Spectral gap of a quantum graph with 13 vertices and 19 wires

The wires are AB, AC, AD, BC, CF, DE, DH, HI, JK of length 1; AG, BF, CE, EG, EJ, FH, GJ, IK, IL, KM of length 2. The Hamiltonian is −d²/dx², with ψ continuous and outgoing slopes that add up to zero at each vertex, so λ₁ = 0. Bound the gap λ₂. How far does it fall when a wire is cut at its midpoint?

Bounds are rounded outwards (lower ones down, upper ones up). Percentages and ratios come from the printed bounds.

Cutting IL or KM disconnects the graph, so rearrangement compares it only with an interval of the same length 29 (Nicaise): λ₂ ≥ π²/841 ≥ 0.0117.

From above, take ψ linear on each wire, with A = −4, B = −5, C = −5, D = −2, E = −2, F = −5, G = −1, H = 0, I = 5, J = 4, K = 7, L = 7, M = 11.

wire | ℓ | ∫ψ′² | ∫ψ | ∫ψ²
AB | 1 | 1 | −9/2 | 61/3
AC | 1 | 1 | −9/2 | 61/3
AD | 1 | 4 | −3 | 28/3
AG | 2 | 9/2 | −5 | 14
BC | 1 | 0 | −5 | 25
BF | 2 | 0 | −10 | 50
CE | 2 | 9/2 | −7 | 26
CF | 1 | 0 | −5 | 25
DE | 1 | 0 | −2 | 4
DH | 1 | 4 | −1 | 4/3
EG | 2 | 1/2 | −3 | 14/3
EJ | 2 | 18 | 2 | 8
FH | 2 | 25/2 | −5 | 50/3
GJ | 2 | 25/2 | 3 | 26/3
HI | 1 | 25 | 5/2 | 25/3
IK | 2 | 2 | 12 | 218/3
IL | 2 | 2 | 12 | 218/3
JK | 1 | 9 | 11/2 | 31
KM | 2 | 8 | 18 | 494/3
all | 29 | 217/2 | 0 | 1748/3

Its mean is zero, so λ₂ ≤ (217/2)/(1748/3) = 651/3496 ≤ 0.1863.

On all such functions, ∫ψ′² − 0.18∫ψ² has the diagonal (3.2, 2.26, 3.2, 2.82, 2.08, 1.7, 1.14, 2.26, 1.7, 1.7, 1.7, 0.38, 0.38) and the off-diagonals −1.03 for ℓ = 1 and −0.56 for ℓ = 2. Of its pivots 3.20, 1.93, 1.91, 2.26, 1.28, −0.021, 30.5, 3.66, 1.41, 1.54, 0.981, 0.124, 0.013, one is negative, so these functions' gap exceeds 0.18. The rest of a general ψ vanishes at the vertices, adds its energy without a cross term, and costs at least π²/4. By Cauchy–Schwarz, 1/λ₂ ≤ 1/0.18 + 4/π², so λ₂ ≥ 0.1677. Dividing the wires into equal elements, the same two arguments give:

length | nodes | lower | upper | width/upper | time
1 | 23 | 0.1736 | 0.1768 | 1.8% | 2 ms
1/2 | 52 | 0.17410 | 0.17488 | 0.45% | 4 ms
1/4 | 110 | 0.17421 | 0.17441 | 0.11% | 10 ms
1/8 | 226 | 0.174236 | 0.174285 | 0.028% | 40 ms

On a wire of length ℓ, a solution of energy k² is fixed by its end values, which allows an exact count. The number of levels below k² is Σ⌊kℓ/π⌋ plus the number of negative Gaussian pivots of the vertex matrix with diagonal Σ cot kℓ and off-diagonals −1/sin kℓ.

Here every kℓ is below π, so only the pivots count.

k | pivots, A to M | count
0.41742 | 7.67, 4.62, 4.58, 5.44, 3.06, −0.065, 56.9, 8.67, 3.36, 3.67, 2.34, 0.280, 7.3×10⁻⁵ | 1
0.41743 | 7.67, 4.62, 4.58, 5.44, 3.06, −0.065, 56.7, 8.67, 3.36, 3.67, 2.34, 0.280, −3.6×10⁻⁵ | 2

The count alone gives 0.1742394 ≤ λ₂ ≤ 0.1742479, and its lower bound is 15 times the first one.

A cut only removes a constraint, so it cannot raise λ₂. The same count is repeated for each wire that lies on a loop.

cut | trial ψ at its vertices | new λ₂ ≥ | new λ₂ ≤ | change of midpoint
EJ | −2, 4 | 0.12849 | 0.12850 | −26%
FH | −5, 0 | 0.13125 | 0.13126 | −25%
GJ | −1, 4 | 0.13102 | 0.13103 | −25%
HI | 0, 5 | 0.062583 | 0.062584 | −64%
AG | −4, −1 | 0.14631 | 0.14632 | −16%
CE | −5, −2 | 0.15454 | 0.15455 | −11%
JK | 4, 7 | 0.070961 | 0.070962 | −59%
AD | −4, −2 | 0.15416 | 0.15418 | −12%
DH | −2, 0 | 0.13194 | 0.13195 | −24%
IK | 5, 7 | 0.096072 | 0.096073 | −45%
AB | −4, −5 | 0.16837 | 0.16838 | −3.4%
AC | −4, −5 | 0.17244 | 0.17245 | −1.0%
EG | −2, −1 | 0.17352 | 0.17353 | −0.41%
BC | −5, −5 | 0.17357 | 0.17358 | −0.38%
BF | −5, −5 | 0.17357 | 0.17358 | −0.38%
CF | −5, −5 | 0.17399 | 0.17400 | −0.14%
DE | −2, −2 | 0.17278 | 0.17279 | −0.84%

Among these, the largest fall is 64%, for HI.